Band minimum with anisotropic spin–orbit coupling, in a hexagonal lattice with plane group p6mm

A spin-½ particle in the infinite plane has H = p² + p₁σy − 0.5 p₂σx + V, where p₁ and p₂ are the components of −i∇ along ∇x and across it (on the side of ∇y), and

V = −0.6 C₁ − 0.2 C₂
C₁ = cos x + cos y + cos(x − y)
C₂ = cos(3x − 2y) + cos(3x − y) + cos(2x − 3y) + cos(2x + y) + cos(x − 3y) + cos(x + 2y)

The coordinates are the phases bᵢ·r of the cell's reciprocal basis, so ∇² = ∂x² + ∂x∂y + ∂y², with energies in units of ħ²b₁²/2m. Reciprocal vectors G = (h, j) have integer entries, and |G|² = h² + hj + j². Bound its least energy E₁ over all Bloch vectors.

Bounds are rounded outwards (lower ones down, upper ones up), and squared distances are rounded up. Percentages come from the printed numbers.

Term by term, V ≥ v = −(0.6×3 + 0.2×6) = −3. First bound E₀, the least energy of p² + V, whose eigenfunction is positive and so fully symmetric.

function | t = p² | mean square
f₁ = 1 | 0 | 1
f₂ = cos x + cos y + cos(x − y) | 1 | 3/2
f₃ = cos(2x − y) + cos(x − 2y) + cos(x + y) | 3 | 3/2
f₄ = cos 2x + cos 2y + cos(2x − 2y) | 4 | 3/2
f₅ = cos(3x − 2y) + cos(3x − y) + cos(2x − 3y) + cos(2x + y) + cos(x − 3y) + cos(x + 2y) | 7 | 3
f₆ = cos 3x + cos 3y + cos(3x − 3y) | 9 | 3/2
f₇ = cos(4x − 2y) + cos(2x − 4y) + cos(2x + 2y) | 12 | 3/2
f₈ = cos(4x − 3y) + cos(4x − y) + cos(3x − 4y) + cos(3x + y) + cos(x − 4y) + cos(x + 3y) | 13 | 3

C₁f₁ = f₂
C₂f₁ = f₅
Vf₁ = −0.6 f₂ − 0.2 f₅
C₁f₂ = (3/2) f₁ + f₂ + f₃ + (1/2) f₄
C₂f₂ = f₃ + f₄ + (1/2) f₅ + f₆ + f₇ + (1/2) f₈
Vf₂ = −0.9 f₁ − 0.6 f₂ − 0.8 f₃ − 0.5 f₄ − 0.1 f₅ − 0.2 f₆ − 0.2 f₇ − 0.1 f₈

Orthogonal to f₁ and f₂, p² + V ≥ t + v ≥ 3 − 3 = 0. So E = −0.978 is a lower bound if the Schur complement of p² + V − E on f₁ and f₂ is nonnegative. Each other function lowers that by at most the product of its couplings over t + v − E, which leaves [[a, b], [b, c]], with
a = 0.978 − 0.12/4.978 ≥ 0.9538
c = 2.067 − 0.96/0.978 − 0.375/1.978 − 0.03/4.978 − 0.06/6.978 − 0.06/9.978 − 0.03/10.978 ≥ 0.8724
|b| = |−0.9 − 0.06/4.978| ≤ 0.9121
As a > 0 and ac ≥ b², E₀ ≥ −0.978. From above, f₁ + u f₂ has energy (−1.8 u + 0.6 u²)/(1 + 1.5 u²), and u = 0.62 gives E₀ ≤ −0.561. More functions give −0.7174 ≤ E₀ ≤ −0.7173.

Without V the least energy is min [p² − |p|] = −0.25, so E₁ ≥ −3.250. Multiplying the minimizing spinor plane wave by that eigenfunction gives E₁ ≤ E₀ − 0.25 ≤ −0.967. Completing squares, H = (p₁ + 0.5σy)² + (p₂ − 0.25σx)² − 0.3125 + V. A gauge field, even a matrix one, can't bring the kinetic energy below that of the spinor's modulus, so this diamagnetic inequality gives E₁ ≥ E₀ − 0.3125 ≥ −1.030. Or give a share s of p² to the spin terms and the rest to V, and add the two parts' least energies. These rows include the best of s = 0.1, 0.2, …, 0.9:

s | spin part ≥ | lattice part ≥ | E₁ ≥
0.3 | −0.834 | −0.951 | −1.785
0.5 | −0.500 | −1.175 | −1.675
0.7 | −0.358 | −1.501 | −1.859

V's symmetries that keep the two axes, with the spin turned to match, and time reversal leave 1/4 of the zone, a quadrilateral with corners Γ = (0, 0), M = (1/2, 0), K = (1/3, 1/3) and K′ = (−1/3, 2/3). Keep 218 spinor waves, and use H ≥ p² − |p| − 3 on the rest, with |p| ≥ |G| − max |k|, in a Schur complement at energy 0.4, to get a lower matrix. Cut the domain into cells, and let μ be the lower matrix's least eigenvalue at k, which is at most the lowest band there. For any point c, μ − |k − c|² is concave in k, so its least value at the corners bounds the whole cell. With rounded entries, eight triangles give E₁ ≥ −1.066:

corners | μ there | c | squared distance to c | least difference
(−1/6, 1/3), (−1/12, 5/12), K′ | −0.998, −0.999, −1.006 | (−0.26, 0.52) | 0.027, 0.024, 0.017 | −1.025
(−1/6, 1/3), (1/6, 1/6), (−1/12, 5/12) | −0.998, −1.003, −0.999 | (0.01, 0.25) | 0.024, 0.019, 0.021 | −1.022
(−1/12, 5/12), (0, 1/2), K′ | −0.999, −0.999, −1.006 | (−0.18, 0.59) | 0.023, 0.025, 0.018 | −1.024
Γ, (1/6, 1/6), (−1/6, 1/3) | −0.994, −1.003, −0.998 | (0.01, 0.17) | 0.031, 0.025, 0.030 | −1.028
Γ, M, (1/6, 1/6) | −0.994, −1.008, −1.003 | (0.26, 0) | 0.068, 0.058, 0.021 | −1.066
(1/6, 1/6), (0, 1/2), (−1/12, 5/12) | −1.003, −0.999, −0.999 | (0.09, 0.33) | 0.021, 0.022, 0.023 | −1.024
(1/6, 1/6), K, (0, 1/2) | −1.003, −1.006, −0.999 | (0.18, 0.33) | 0.030, 0.025, 0.031 | −1.033
(1/6, 1/6), M, K | −1.003, −1.008, −1.006 | (0.34, 0.16) | 0.029, 0.026, 0.029 | −1.035

Ritz's value at (7/16, 1/8), found by the bisection below, gives E₁ ≤ −1.008432. The slack is the distance to the best upper bound, as a share of E₀ − E₁ ≈ 0.291. Now bisect the worst cell repeatedly, each half keeping its parent's bound if that is better. Here the corner values and distances aren't rounded.

method | E₁ ≥ | slack | time
diamagnetic | −1.030 | 7.4% | –
sharing, s = 0.5 | −1.675 | 229% | –
two triangles | −1.113 | 36% | 88 ms
eight triangles | −1.064 | 19% | 0.5 s
30 triangles | −1.0167 | 2.8% | 2.0 s
120 triangles | −1.008526 | 0.032% | 8.1 s

So −1.008526 ≤ E₁ ≤ −1.008432. At Γ the band is at least −0.994, so the minimum isn't there. The spin terms gain between 1.16 and 1.17 times what they do without V. At other couplings:

spin–orbit terms times | E₀ − E₁ | without V | a near-best k
0.5 | [0.074, 0.075] | 0.063 | (0.25, 0)
1 | [0.291, 0.292] | 0.250 | (0.44, 0.13)
1.5 | [0.627, 0.629] | 0.563 | (0.25, 0)